The order of the low levels of C₂¹⁰⁺ at R = 1.25 bohr

Two electrons move in the continuum around fixed nuclei: C(1) and C(2) are a distance R apart, where R = 1.25. In atomic units Ĥ = h₁ + h₂ + 1/r₁₂, with h = −∇²/2 − 6/r_C(1) − 6/r_C(2). Energies omit the nuclear repulsion, 36/1.25 = 28.8. The point group is D∞h, of whose rotations about the z axis only multiples of 45° are used to sort the states. Levels are numbered 1¹Σg⁺, 2¹Σg⁺, … in each sector. How much of their order can be proved?

Bounds are rounded outwards (lower ones down, upper ones up). Gaps come from the printed numbers.

The states of h below −3.79 are counted by the eigenvalues above 1 of its Birman–Schwinger kernel. Expanding that in 1300 Sturmians, with a bound on the rest, shows that eigenvalue number 26 is at most 0.98, so there are only 25: 5×σg + 4×σu + 3×πu + 2×πg + δg + δu + φu. Gaussian orbitals |i⟩ approximate those, and 2×σu + πu + 2×σg + πg more allow for correlation. Bounds on their residuals prove h ≥ Σ eᵢ|i⟩⟨i| − 3.79(1 − P), where P projects on all 33. These are the main ones used below, with their radius about the centre of charge and their e:

orbital | √⟨r²⟩ | e
1σg | 0.671 | −22.953
1σu | 0.681 | −22.734
2σg | 0.656 | −10.945
1πu | 0.884 | −9.638
3σg | 1.2 | −8.182
1πg | 1.0 | −7.980
2σu | 1.3 | −7.775

Without repulsion a configuration has its bare energy, the sum of its e. A state with an electron outside P is only known to lie above −22.953 − 3.79 = −26.743, a ceiling on every bound from these orbitals. Bazley's projection restores part of the repulsion: by Cauchy–Schwarz, 1/r₁₂ is at least the operator that is (Q r₁₂ Q)⁻¹ on a set Q of configurations and 0 elsewhere, so that replacement lowers every level. Here Q holds all 1089 products, and the true Ĥ in the same space gives upper bounds (19 s). Each gap is relative to the level's distance below the one-electron ion at −22.936.

level | leading configuration (uncertified) | its bare energy | lower | upper | gap
1¹Σg⁺ | (1σg)² 58% | −22.953 − 22.953 = −45.906 | −44.893 | −44.855 | 0.17%
1³Σu⁺ | 1σg 1σu over 99% | −22.953 − 22.734 = −45.687 | −44.871 | −44.835 | 0.16%
1¹Σu⁺ | 1σg 1σu 99% | −22.953 − 22.734 = −45.687 | −42.475 | −42.057 | 2.2%
2¹Σg⁺ | (1σu)² 58% | −22.734 − 22.734 = −45.468 | −42.450 | −42.035 | 2.2%
1³Σg⁺ | 1σg 2σg 99% | −22.953 − 10.945 = −33.898 | −32.641 | −32.592 | 0.51%
3¹Σg⁺ | 1σg 2σg 98% | −22.953 − 10.945 = −33.898 | −32.456 | −32.331 | 1.3%
2³Σu⁺ | 1σu 2σg 99% | −22.734 − 10.945 = −33.679 | −32.422 | −32.372 | 0.53%
2¹Σu⁺ | 1σu 2σg 98% | −22.734 − 10.945 = −33.679 | −32.263 | −32.148 | 1.2%
1³Πu | 1σg 1πu 96% | −22.953 − 9.638 = −32.591 | −31.548 | −31.508 | 0.47%
1¹Πu | 1σg 1πu 95% | −22.953 − 9.638 = −32.591 | −31.488 | −31.431 | 0.67%
1³Πg | 1σu 1πu 95% | −22.734 − 9.638 = −32.372 | −31.331 | −31.291 | 0.48%
1¹Πg | 1σu 1πu 92% | −22.734 − 9.638 = −32.372 | −31.312 | −31.263 | 0.59%
2³Σg⁺ | 1σg 3σg 83% | −22.953 − 8.182 = −31.135 | −30.349 | −30.320 | 0.39%
4¹Σg⁺ | 1σg 3σg 78% | −22.953 − 8.182 = −31.135 | −30.318 | −30.283 | 0.48%
3¹Σu⁺ | 1σu 3σg 60% | −22.734 − 8.182 = −30.916 | −30.235 | −30.209 | 0.36%
3³Σu⁺ | 1σu 3σg 62% | −22.734 − 8.182 = −30.916 | −30.223 | −30.195 | 0.39%
2³Πg | 1σg 1πg 94% | −22.953 − 7.980 = −30.933 | −29.824 | −29.759 | 0.95%
2¹Πg | 1σg 1πg 90% | −22.953 − 7.980 = −30.933 | −29.727 | −29.610 | 1.8%
2³Πu | 1σu 1πg 95% | −22.734 − 7.980 = −30.714 | −29.624 | −29.560 | 0.97%
4³Σu⁺ | 1σg 2σu 61% | −22.953 − 7.775 = −30.728 | −29.582 | −29.531 | 0.77%

The same calculation puts every other level at −29.530 or above, so exactly 7·1 + 3·2 + 6·3 + 4·6 = 55 states lie lower, counting each level's spin and spatial degeneracy. The proved order is {1¹Σg⁺, 1³Σu⁺} < {1¹Σu⁺, 2¹Σg⁺} < 1³Σg⁺ < {3¹Σg⁺, 2³Σu⁺} < 2¹Σu⁺ < 1³Πu < 1¹Πu < {1³Πg, 1¹Πg} < 2³Σg⁺ < 4¹Σg⁺ < {3¹Σu⁺, 3³Σu⁺} < 2³Πg < {2¹Πg, 2³Πu, 4³Σu⁺}, with chains of overlapping enclosures in braces. Within braces, 2¹Πg lies below 4³Σu⁺.

Separate Temple–Lehmann bounds with correlated Gaussians narrow 1¹Σg⁺ to [−44.855931, −44.8559076], 1³Σu⁺ to [−44.8360652, −44.8360080] and 2¹Σg⁺ to [−42.052631, −42.052600]. That sharpens the order to 1¹Σg⁺ < 1³Σu⁺ < 1¹Σu⁺ < 2¹Σg⁺ < 1³Σg⁺ < {3¹Σg⁺, 2³Σu⁺} < 2¹Σu⁺ < 1³Πu < 1¹Πu < {1³Πg, 1¹Πg} < 2³Σg⁺ < 4¹Σg⁺ < {3¹Σu⁺, 3³Σu⁺} < 2³Πg < {2¹Πg, 2³Πu, 4³Σu⁺}. Within braces, 2¹Πg lies below 4³Σu⁺.

Where one configuration makes up at least half of both a triplet and a singlet of the same symmetry, the best of these enclosures test Hund's rule. The means are those of the pure configuration in each spin:

configuration | levels | ⟨r₁₂⟩ | ⟨1/r₁₂⟩ | singlet − triplet | lower level
1σg 1σu | 1³Σu⁺, 1¹Σu⁺ | 1.27, 0.366 | 0.820, 3.74 | [2.3610080, 2.7790652] | triplet
1σg 2σg | 1³Σg⁺, 3¹Σg⁺ | 0.882, 0.852 | 1.32, 1.61 | [0.136, 0.310] | triplet
1σu 2σg | 2³Σu⁺, 2¹Σu⁺ | 0.901, 0.848 | 1.32, 1.58 | [0.109, 0.274] | triplet
1σg 1πu | 1³Πu, 1¹Πu | 1.05, 1.01 | 1.14, 1.27 | [0.020, 0.117] | triplet
1σu 1πu | 1³Πg, 1¹Πg | 1.04, 1.03 | 1.15, 1.25 | [−0.021, 0.068] | undecided
1σg 3σg | 2³Σg⁺, 4¹Σg⁺ | 1.31, 1.29 | 0.958, 1.09 | [0.002, 0.066] | triplet
1σu 3σg | 3³Σu⁺, 3¹Σu⁺ | 1.31, 1.29 | 0.970, 1.09 | [−0.040, 0.014] | undecided
1σg 1πg | 2³Πg, 2¹Πg | 1.13, 1.12 | 1.13, 1.27 | [0.032, 0.214] | triplet